Stacking of close-packed layers, with J₁, J₂, J₃, J₄, J₅, K and L

An infinite stack of close-packed layers has each layer in position A, B or C, unlike the one below. Let σᵢ = +1 if the step to layer i is A→B, B→C or C→A, and −1 otherwise. The energy is the sum over i of w = −J₁σᵢ₋₁σᵢ − J₂σᵢ₋₂σᵢ − J₃σᵢ₋₃σᵢ − J₄σᵢ₋₄σᵢ − J₅σᵢ₋₅σᵢ − Kσᵢ₋₅σᵢ₋₃σᵢ₋₂σᵢ − Lσᵢ₋₅σᵢ₋₄σᵢ₋₁σᵢ. Bound the least energy per layer, E₀, over all sequences, for (J₁, J₂, J₃, J₄, J₅, K, L) = (1, −1, −2, −2, 2, −2, 1), (−3, −6, −5, −4, −3, −4, −1) and (−1, −3, −1, −2, −1, −2, −1).

Call a layer h if its two neighbours have the same position, and c otherwise. Then σ changes sign exactly at the h layers, so the letters fix every term. A sequence is a walk v → v′ on 16 states, the last four symbols, and w(x) is the cost of appending x. For any function u, u(v′) − u(v) telescopes, so E₀ ≥ min [w + u(v′) − u(v)] over all steps. Any cycle's mean cost is an upper bound, and the best u reaches the minimum mean cycle.

For (1, −1, −2, −2, 2, −2, 1), no step is cheaper than appending c to ccch, so E₀ ≥ −1 − 1 − 2 − 2 + 2 − 2 − 1 = −7.

v | w(c) | w(h)
cccc | 3 | −3
ccch | −7 | 7
cchc | −1 | 1
cchh | −3 | 3
chcc | −1 | 1
chch | −3 | 3
chhc | −5 | 5
chhh | 1 | −1
hccc | 5 | −5
hcch | −5 | 5
hchc | −7 | 7
hchh | 7 | −7
hhcc | 1 | −1
hhch | −1 | 1
hhhc | 5 | −5
hhhh | −5 | 5

Write the state as abde, with c = +1 and h = −1. A linear program finds the best polynomial u of each degree.
Karp's algorithm finds the cycle (ccchch) = 18R, which gives E₀ ≤ −11/3. Gaps are relative to the full range of the energy per layer, from the minimum to the maximum mean cycle, 26/3.
Degree 1, 4 coefficients: u = (−4b − d)/2 gives E₀ ≥ −6, a gap of 27%.
Degree 2, 10 coefficients: u = (14a + 2b + 5d + 9e + 13ab − 14ad + ae − 3bd − 2be)/14 gives E₀ ≥ −29/7, a gap of 5.5%.
Degree 3, 14 coefficients: u = (7a + b + 5d + 6e + 3ab − 5ad + ae − 3bd − 2de − 3bde)/6 gives E₀ ≥ −11/3. Then no excess Δ = w + u(v′) − u(v) + 11/3 is negative:

v | u | Δ(c) | Δ(h)
cccc | 5/3 | 20/3 | 0
ccch | 1 | 0 | 10
cchc | 13/3 | 2/3 | 0
cchh | 1/3 | 4/3 | 16/3
chcc | 7/3 | 0 | 2
chch | −1/3 | 0 | 8/3
chhc | 1 | 0 | 8
chhh | −1 | 10/3 | 0
hccc | −1/3 | 32/3 | 0
hcch | −1/3 | 10/3 | 28/3
hchc | −1 | 0 | 34/3
hchh | −13/3 | 16 | 0
hhcc | 7/3 | 2 | 0
hhch | 1/3 | 4/3 | 0
hhhc | −7/3 | 40/3 | 4/3
hhhh | −11/3 | 0 | 26/3

Δ vanishes along chch → hchc → chcc → hccc → ccch → cchc → chch, which repeats (ccchch), the polytype 18R with layers ABCABACABCACBCABCB, so E₀ = (J₂ + J₃ + J₄ + K − J₁ − J₅ − L)/3 = −11/3. No other cycle ties. A cheapest fault, …(ccchch) ccchccchch (ccchch)…, pays 2/3 on cchc → chcc. Now vary K alone. As E₀ is concave, certificates at the crossings and limits (not shown) prove the whole table.

a ground state | E₀ | range
(cccchchhhhch) = 36R | (3K − 1)/3 | K ≤ −20/3
(ccchchhhhch) = 33R | (9K − 17)/11 | −20/3 ≤ K ≤ −3
(ccchch) = 18R | (K − 9)/3 | −3 ≤ K ≤ −3/2
(ccch) = 8H | −7/2 | −3/2 ≤ K ≤ −1/6
(cch) = 6H | (−11 − 3K)/3 | K ≥ −1/6

For (−3, −6, −5, −4, −3, −4, −1), no step is cheaper than appending h to cccc, so E₀ ≥ −3 − 6 − 5 − 4 − 3 − 4 − 1 = −26.

v | w(c) | w(h)
cccc | 26 | −26
ccch | −18 | 18
cchc | 2 | −2
cchh | 6 | −6
chcc | 4 | −4
chch | 4 | −4
chhc | 8 | −8
chhh | 0 | 0
hccc | 10 | −10
hcch | −6 | 6
hchc | −2 | 2
hchh | 6 | −6
hhcc | 16 | −16
hhch | −12 | 12
hhhc | 8 | −8
hhhh | −4 | 4

Karp's algorithm finds the cycle (cccchchhhch) = 22H, which gives E₀ ≤ −64/11. Gaps are relative to the full range, 350/11.
Degree 1, 4 coefficients: u = (a − 14d − 11e)/2 gives E₀ ≥ −15, a gap of 29%.
Degree 2, 10 coefficients: u = (−65b − 117d − 106e − 96ab − 21ad − 9ae − 114bd − 29be − 68de)/26 gives E₀ ≥ −126/13, a gap of 12%.
Degree 3, 14 coefficients: u = (44abe − 29a − 91d − 105e − 98ab − 73ad − 21ae − 162bd − 54be − 111de − 98abd − 21ade − 160bde)/44 gives E₀ ≥ −72/11, a gap of 2.3%.
Degree 4, 15 coefficients: u = (−10a − 5b − 61d − 61e − 61ab − 13ad − 66bd − 66de − 55abd − 60bde − 35abde)/22 gives E₀ ≥ −64/11. Then no excess Δ = w + u(v′) − u(v) + 64/11 is negative:

v | u | Δ(c) | Δ(h)
cccc | −493/22 | 350/11 | 0
ccch | −49/22 | 0 | 296/11
cchc | 219/22 | 12/11 | 0
cchh | 19/22 | 80/11 | 38/11
chcc | 71/22 | 0 | 64/11
chch | 135/22 | 118/11 | 0
chhc | −81/22 | 100/11 | 26/11
chhh | 9/2 | 0 | 20/11
hccc | −145/22 | 0 | 2/11
hcch | 159/22 | 28/11 | 60/11
hchc | 155/22 | 0 | 76/11
hchh | 95/22 | 42/11 | 0
hhcc | −185/22 | 260/11 | 60/11
hhch | 19/22 | 0 | 234/11
hhhc | −29/22 | 74/11 | 0
hhhh | 1/2 | 0 | 108/11

Δ vanishes along hhch → hchc → chcc → hccc → cccc → ccch → cchc → chch → hchh → chhh → hhhc → hhch, which repeats (cccchchhhch), the polytype 22H with layers ABCABCBABABCBACBABCBCB, so E₀ = (J₂ + 5J₄ + 3J₅ + 9K + L − J₁ − J₃)/11 = −64/11. No other cycle ties. A cheapest fault, …(cccchchhhch) ccchchhhch (cccchchhhch)…, pays 2/11 on hccc → ccch. Now vary J₄ alone.

a ground state | E₀ | range
(ccch) = 8H | (2J₄ − 3)/2 | J₄ ≤ −19/4
(ccchchhhch) = 20H | (3J₄ − 17)/5 | −19/4 ≤ J₄ ≤ −33/8
(cccchchhhch) = 22H | (5J₄ − 44)/11 | −33/8 ≤ J₄ ≤ −11/4
(cccchchhhhch) = 36R | (J₄ − 13)/3 | −11/4 ≤ J₄ ≤ −1/2
(cccchchhch) = 30R | (J₄ − 22)/5 | −1/2 ≤ J₄ ≤ 1
(chchh) = 10H | (−20 − J₄)/5 | 1 ≤ J₄ ≤ 5/4
(cchh) = 12R | −3 − J₄ | J₄ ≥ 5/4

For (−1, −3, −1, −2, −1, −2, −1), no step is cheaper than appending h to cccc, so E₀ ≥ −1 − 3 − 1 − 2 − 1 − 2 − 1 = −11.

v | w(c) | w(h)
cccc | 11 | −11
ccch | −7 | 7
cchc | 3 | −3
cchh | 1 | −1
chcc | 1 | −1
chch | 3 | −3
chhc | 5 | −5
chhh | −1 | 1
hccc | 3 | −3
hcch | −3 | 3
hchc | −1 | 1
hchh | 1 | −1
hhcc | 5 | −5
hhch | −5 | 5
hhhc | 5 | −5
hhhh | −5 | 5

Karp's algorithm finds the cycle (cccchchhch) = 30R, which gives E₀ ≤ −3. Gaps are relative to the full range, 14.
Degree 1, 4 coefficients: u = (−6d − 3e)/2 gives E₀ ≥ −8, a gap of 36%.
Degree 2, 10 coefficients: u = (−13b − 26d − 33e − 37ab − 15ad − 12ae − 61bd − 17be − 30de)/26 gives E₀ ≥ −51/13, a gap of 6.6%.
Degree 3, 14 coefficients: u = (10abe − 4a − 12d − 18e − 14ab − 15ad − 7ae − 34bd − 14be − 17de − 8abd − 2ade − 14bde)/16 gives E₀ ≥ −13/4, a gap of 1.8%.
Degree 4, 15 coefficients: u = (a + b − 3d − 3e − 3ab − 3bd − 3de − 2abd − abe + ade − 2abde)/2 gives E₀ ≥ −3. Then no excess Δ = w + u(v′) − u(v) + 3 is negative:

v | u | Δ(c) | Δ(h)
cccc | −17/2 | 14 | 0
ccch | −1/2 | 0 | 14
cchc | 7/2 | 4 | 0
cchh | 7/2 | 0 | 0
chcc | 3/2 | 0 | 2
chch | 7/2 | 6 | 0
chhc | −1/2 | 0 | 0
chhh | 3/2 | 0 | 0
hccc | −5/2 | 0 | 2
hcch | 3/2 | 2 | 8
hchc | 7/2 | 0 | 4
hchh | 7/2 | 0 | 0
hhcc | −17/2 | 14 | 8
hhch | 3/2 | 0 | 10
hhhc | −1/2 | 0 | 0
hhhh | −5/2 | 0 | 8

Δ vanishes along hhch → hchc → chcc → hccc → cccc → ccch → cchc → chch → hchh → chhc → hhch, which repeats (cccchchhch), the polytype 30R with layers ABCABCBABACABCABACACBCABCACBCB, so E₀ = (J₂ + J₄ + 3J₅ + 3K + 3L − J₁ − J₃)/5 = −3. Other cycles, such as (cccchchhhch) = 22H and (cccchchhhhch) = 36R, have no excess either. In all, 15 steps on 13 states lie on such cycles. The largest eigenvalue of their adjacency matrix is the root 1.1054 of x¹¹ − x¹⁰ + x⁹ − x⁸ + x⁷ − x⁶ + x⁵ − x⁴ + x³ − x² − 1, whose logarithm, 0.100, is the residual entropy per layer. Now vary J₂ alone.

a ground state | E₀ | range
(ch) = 4H | 5 + J₂ | J₂ ≤ −27/2
(chchh) = 10H | (3J₂ − 2)/5 | −27/2 ≤ J₂ ≤ −6
(cchchhch) = 8H | (J₂ − 2)/2 | −6 ≤ J₂ ≤ −14/3
(cccchchhch) = 30R | (J₂ − 12)/5 | −14/3 ≤ J₂ ≤ −3
(cccchchhhhch) = 36R | −3 | −3 ≤ J₂ ≤ 1
(cccch) = 10H | (−14 − J₂)/5 | 1 ≤ J₂ ≤ 6
(h) = 2H | 2 − J₂ | J₂ ≥ 6